Bounds from closed walks for the Hubbard model on the square bilayer at n = 1

Spin-½ electrons move on an infinite two-dimensional lattice with sites A and B in each cell. Each cell's bonds, with the far end's cell offset in brackets, are of two types:
  α: A–A(1,0), B–B(1,0), A–A(0,1), B–B(0,1), with t = 1
  β (between the layers): A–B, with t = 0.5
Each site has five bonds.

  H = −Σ_bonds t T_ij + Σ_sites U d_i,

with T_ij = Σ_σ (c†_iσ c_jσ + h.c.), n_i = n_i↑ + n_i↓ and d_i = n_i↑ n_i↓. Here U = 4. There is n = 1 electron per site, and e is the ground-state energy per site. What do closed walks prove about e and ⟨d⟩?

Bounds are rounded outwards (lower ones down, upper ones up). Gaps come from the printed bounds.

The Langer–Mattis bound. The lattice is bipartite, so averaging over particle–hole conjugation makes every ⟨n_iσ⟩ = ½. Then b_iσ = (2n_i,−σ − 1)c_iσ has {b, b†} = 1 and ⟨{c, b†}⟩ = 0, so c and b obey Pauli's principle as two orbitals would. Since d = (c†b + b†c)/4 + n_σ/2, H is quadratic in them apart from U/4 per site, and a level ε of the hopping matrix gives the block [[ε, 0.5], [0.5, 0]] for each spin. Filling the negative levels gives
  e ≥ 1 − avg √(ε² + 1),
where avg is the mean over that matrix's spectrum. The Fermi sea in a staggered magnetic field ±Δ has ⟨d_i⟩ = ¼ − m_i², m_i being its staggered shift of ⟨n_i↑⟩. With |U|m² ≥ 2Δm − Δ²/|U|,
  e ≤ 1 + Δ²/4 − avg √(ε² + Δ²).

At wave vector k the levels solve ε² + (4 cos k₁ + 4 cos k₂)ε + 3.75 + 2 cos 2k₁ + 4 cos(k₁ + k₂) + 4 cos(k₁ − k₂) + 2 cos 2k₂ = 0. Let w count the walks of j steps to each site, weighted by the product of their t. Then Σw², averaged over the start, is M_2j = avg ε^2j.
  From A (and likewise B), by j:
    1: 1 on A(−1,0), A(0,−1), A(0,1), A(1,0); 0.5 on B. Σw² = 4.25.
    2: 4.25 on A; 2 on A(−1,−1), A(−1,1), A(1,−1), A(1,1); 1 on A(−2,0), B(−1,0), A(0,−2), B(0,−1), B(0,1), A(0,2), B(1,0), A(2,0). Σw² = 42.0625.
    3: 9.75 on 4 sites; 6.125 on B; 3 on 12 sites; 1.5 on 4 sites; 1 on 4 sites. Σw² ≈ 538.77.
    4: 42.0625 on A; 27 on 4 sites; 18.5 on 4 sites; 17.5 on 4 sites; 6 on 12 sites; 4 on 8 sites; 2 on 4 sites; 1 on 4 sites. Σw² ≈ 7859.3.
Carried on to j = 6, this gives M_2 = 4.25, M_4 = 42.0625, M_6 ≈ 538.77, M_8 ≈ 7859.3, M_10 ≈ 124000 and M_12 ≈ 2059000. Numbers marked ≈ are rounded from exact fractions, which the later steps use.

In x = ε², the square root has negative even derivatives and positive odd ones. So Gauss's quadrature overestimates its mean, and Radau's, with an extra node at x = 0, underestimates it.
  One Gauss node, at M_2: e ≥ 1 − √(4.25 + 1) ≥ −1.2913.
  One Radau node, at M_4/M_2 = 673/68 with weight M_2²/M_4 = 289/673, and Δ = 1.5: 1 + 0.5625 − (384/673) × 1.5 − (289/673)√(673/68 + 2.25) gives e ≤ −0.7900.
More nodes are zeros of the orthogonal polynomials P_(j+1) = εP_j − a_j P_(j−1), with a_j = 4.25, 96/17, 347/68, 1955/347, ≈5.1537, ≈4.9035. An equation with ≈ has rounded coefficients, and the nodes solve the exact one. Each sum is of weight × square root, and its bound is certified from unrounded values.
  Gauss, to M_6: 16x² − 240x + 347 = 0 at 1.62101 and 13.37899; 0.77641 × 1.61895 + 0.22359 × 3.79196 ≈ 2.10481, so e ≥ −1.1049.
  Radau, to M_8, Δ = 1.4: 5552x² − 114560x + 429989 = 0 at 4.93249 and 15.70151; 0.41080 × 1.40000 + 0.46442 × 2.62536 + 0.12478 × 4.20256 ≈ 2.31879, so e ≤ −0.8287.
  Gauss, to M_10: x³ − 25.788x² + 154.75x − 111.77 ≈ 0 at 0.83456, 7.81430 and 17.13882; 0.61459 × 1.35446 + 0.30762 × 2.96889 + 0.07779 × 4.25897 ≈ 2.07703, so e ≥ −1.0771.
  Radau, to M_12, Δ = 1.36: x³ − 30.691x² + 255.93x − 491.53 ≈ 0 at 2.74116, 9.97690 and 17.97312; 0.31739 × 1.36000 + 0.41445 × 2.14261 + 0.21333 × 3.43897 + 0.05483 × 4.45227 ≈ 2.29741, so e ≤ −0.8350.
Walks of 16 steps give −1.0712 ≤ e ≤ −0.8361, and of 24 steps give −1.0692 ≤ e ≤ −0.8364, and of 32 steps give −1.0690 ≤ e ≤ −0.8365, in <0.1 s. By Radau's rule the lower formula is at most −1.0689.

Anderson's bound instead spreads one cell of H − μN over equivalent terms of an operator h on the sites A01 A10 A11 B11 A12 A21, numbered from 1, and takes its lowest level over all particle numbers. Sites are named by position, so B10 is site B of cell (1,0). The best weights, at μ = 2, round to
  h = −4(T_13 + T_23 + T_35 + T_36)/4 − 0.5 T_34 + 8 d_3 − 4 n_3.
With 0, 1, 2, … electrons the lowest levels are about 0.00, −4.87, −6.583, −6.583, −6.583, −6.583, −6.583, −6.583, −6.583, −6.583, −6.583, −4.87, 0.00. The proved minimum gives e ≥ [−6.5826 + 2 × 2]/2 = −1.2913.
Below, U varies, and the best bounds' gap is relative to |upper bound|.
U | Langer–Mattis | cluster | upper bound | gap
1 | −1.4772 | −1.8267 | −1.4227 | 3.8%
2 | −1.3119 | −1.6214 | −1.1913 | 10%
4 | −1.0690 | −1.2913 | −0.8365 | 28%
8 | −0.7657 | −0.8671 | −0.4915 | 56%
16 | −0.4707 | −0.4443 | −0.2599 | 71%
The cluster is better at U = 16. At large U the two formulas tend to −8.5/|U| and −4.25/|U|.

Thus, at U = 4, −1.0690 ≤ e ≤ −0.8365. The lower bound comes from walks of 32 steps, by a separate certificate that is not shown. Since e is concave in U with slope ⟨d⟩, the chord to U = 16 gives ⟨d⟩ ≥ (−0.4443 + 0.8365)/12 ≥ 0.032, and that to U = 1 gives ⟨d⟩ ≤ (−0.8365 + 1.4772)/3 ≤ 0.214. Uncertified, the lower formula's slope is 0.101, and a mean-field state with about the energy of the upper bound has 0.136.